Handy–Bessis bounds for a linear rotor in the potential 8 cos θ − 25 cos³θ, with M = 3

A linear rigid rotor at an angle θ to a field has H = J² + V, with V = 8 cos θ − 25 cos³θ, in units of its rotational constant. Its angular momentum about the field is M = 3, and J is not truncated. Bound the lowest level of this sector, E₀.

Bounds, including derived ones, are rounded outwards (lower ones down, upper ones up). Widths and widening factors come from the printed numbers, and keep two significant digits.

Let z = cos θ, with a prime for d/dz. The lowest state has no node, so μₜ = ∫zᵗ Gψ dz, with G = (1 − z²)^(3/2), are the moments of a positive measure. For a test function Gh, (H − E)Gh = GR with
  R = (z² − 1)h″ + 8zh′ + (−25z³ + 8z + 12 − E)h.
At E = E₀, ∫GRψ dz = 0. Taking h = zᵗ gives
  −25μₜ₊₃ + 8μₜ₊₁ + [(t + 3)(t + 4) − E]μₜ − t(t − 1)μₜ₋₂ = 0
With μ₀ = 1, in terms of E, μ₁ and μ₂,
  μ₃ = 0.48 − 0.04E + 0.32μ₁
  μ₄ = 0.8μ₁ − 0.04Eμ₁ + 0.32μ₂
  μ₅ = (46 − 8E + 64μ₁ + 750μ₂ − 25Eμ₂)/625
  μ₆ = (504 − 54E + E² + 346μ₁ − 16Eμ₁ + 64μ₂)/625

Their Hankel matrix must be positive, also when weighted by 1 − z². For instance,
  μ₂μ₄ − μ₃² = (−144 + 24E − E² − 192μ₁ + 16Eμ₁ − 64μ₁² + 500μ₁μ₂ − 25Eμ₁μ₂ + 200μ₂²)/625 ≥ 0
Where that fails, some h has R > 0, which the integral above forbids at E₀. At E = 10,
  h = z³ + 0.4z² − 0.6z + 0.87
  h′ = 3z² + 0.8z − 0.6
  h″ = 6z + 0.8
  R = −25z⁶ − 10z⁵ + 23z⁴ + 13.45z³ + 3.2z² − 5.04z + 0.94
R is positive for −1 < z < 1, with minimum 0.16 at z ≈ 0.245. As h > 0 too, the local energy E + R/h exceeds E, and E₀ > 10 (Barta).
At E = 11.9,
  h = z⁷ + 10z⁶ − 6.2z⁴ + 27.6z³ + 1.63z² − 12.24z + 33.04
  h′ = 7z⁶ + 60z⁵ − 24.8z³ + 82.8z² + 3.26z − 12.24
  h″ = 42z⁵ + 300z⁴ − 74.4z² + 165.6z + 3.26
  R = −25z¹⁰ − 250z⁹ + 8z⁸ + 333.1z⁷ + 91z⁶ − 132.35z⁵ − 46.62z⁴ + 17.8z³ + 5.983z² − 0.424z + 0.044
R is positive for −1 < z < 1, with minimum 0.037 at z ≈ 0.0315. Also h > 0, so E₀ > 11.9.
At E = 17,
  h = −z − 1
  h′ = −1
  h″ = 0
  R = 25z⁴ + 25z³ − 8z² − 11z + 5
R is positive for −1 < z < 1, with minimum 1.6 at z ≈ 0.389. Here h < 0, so the local energy E + R/h is below E, and E₀ < 17.
At E = 12.05,
  h = −z³ + 0.01z² + 0.45z − 1.2
  h′ = −3z² + 0.02z + 0.45
  h″ = −6z + 0.02
  R = 25z⁶ − 0.25z⁵ − 19.25z⁴ + 0.13z³ + 3.7795z² − 0.0225z + 0.04
R is positive for −1 < z < 1, with minimum 0.040 at z ≈ 0.00298. Here h < 0, so the local energy E + R/h is below E, and E₀ < 12.05.
The table has the best bounds found as more moments are used, each with an exactly checked h. Diagonalization guides the search for E. The interval's width is relative to the first excitation energy in this sector, E₁ − E₀ ≈ 7.78.

moments up to | matrix size | E₀ | width | seconds
z⁴ | 3 | [−1.6, 15.3] | 2.2 | 0.02
z⁶ | 4 | [10.3, 12.01] | 0.22 | 0.02
z⁸ | 5 | [11.63, 11.99] | 0.046 | 0.02
z¹⁰ | 6 | [11.904, 11.9137] | 0.0012 | 0.03
z¹² | 7 | [11.9094, 11.91007] | 8.6×10⁻⁵ | 0.03
z¹⁴ | 8 | [11.90984, 11.909973] | 1.7×10⁻⁵ | 0.04
z¹⁶ | 9 | [11.9099309, 11.9099327] | 2.3×10⁻⁷ | 0.05

With moments up to z⁸: leaving out the matrix weighted by 1 − z² widens the interval to [−90.9, 11.99], by a factor of 290.

E₀ is concave in the coefficient of z³ in V, with slope ⟨z³⟩. The same method gives E₀ ≥ 11.910753 at −27 and E₀ ≥ 11.8993379 at −23. The chords to E₀ ≤ 11.9099327 at −25 put ⟨z³⟩ in [−0.0053, −0.0004], and diagonalization gives −0.0029.

Perturbation theory about the free rotor multiplies its lowest state by 1 + h₁ + h₂ + …, with
  h₁ = (−9z + 20z³)/24
  h₂ = (1854z² − 7515z⁴ + 11000z⁶)/41184
Its energy term vanishes at orders 3 and 5. Its partial sums, of the terms as rounded, compare with the best bounds on E₀ as follows.

order | energy term | sum | (sum − nearer bound)/(E₁ − E₀)
0 and 1 | 12 | 12.00000000 | 0.012
2 | −103/1144 ≈ −0.09003497 | 11.90996503 | 4.2×10⁻⁶
4 | ≈ −0.00000507 | 11.90995996 | 3.5×10⁻⁶
6 | ≈ −0.00002677 | 11.90993319 | 6.3×10⁻⁸

Let E* be the lowest level for M = 4. With test functions (1 − z²)² h,
  R = (z² − 1)h″ + 10zh′ + (−25z³ + 8z + 20 − E)h
  −25μₜ₊₃ + 8μₜ₊₁ + [(t + 4)(t + 5) − E]μₜ − t(t − 1)μₜ₋₂ = 0
  μ₃ = 0.8 − 0.04E + 0.32μ₁
  μ₄ = 1.2μ₁ − 0.04Eμ₁ + 0.32μ₂
  μ₅ = (110 − 8E + 64μ₁ + 1050μ₂ − 25Eμ₂)/625
At E = 19.7,
  h = z⁵ + 20z⁴ + 100z³ + 10z² − 45z + 128
  h′ = 5z⁴ + 80z³ + 300z² + 20z − 45
  h″ = 20z³ + 240z² + 600z + 20
  R = −25z⁸ − 500z⁷ − 2492z⁶ − 19.7z⁵ + 2971z⁴ + 490z³ − 377z² − 39.5z + 18.4
R is positive for −1 < z < 1, with minimum 3.2 at z ≈ 0.231. Also h > 0, so E* > 19.7.
At E = 20.07,
  h = −z³ + 0.03z² + 0.55z − 1.5
  h′ = −3z² + 0.06z + 0.55
  h″ = −6z + 0.06
  R = 25z⁶ − 0.75z⁵ − 21.75z⁴ + 1.81z³ + 5.0579z² − 0.5385z + 0.045
R is positive for −1 < z < 1, with minimum 0.031 at z ≈ 0.0530. Here h < 0, so the local energy E + R/h is below E, and E* < 20.07.
Moments up to z¹⁶ put E* in [19.91778265, 19.91778312], and E* − E₀ in [8.00784995, 8.00785222].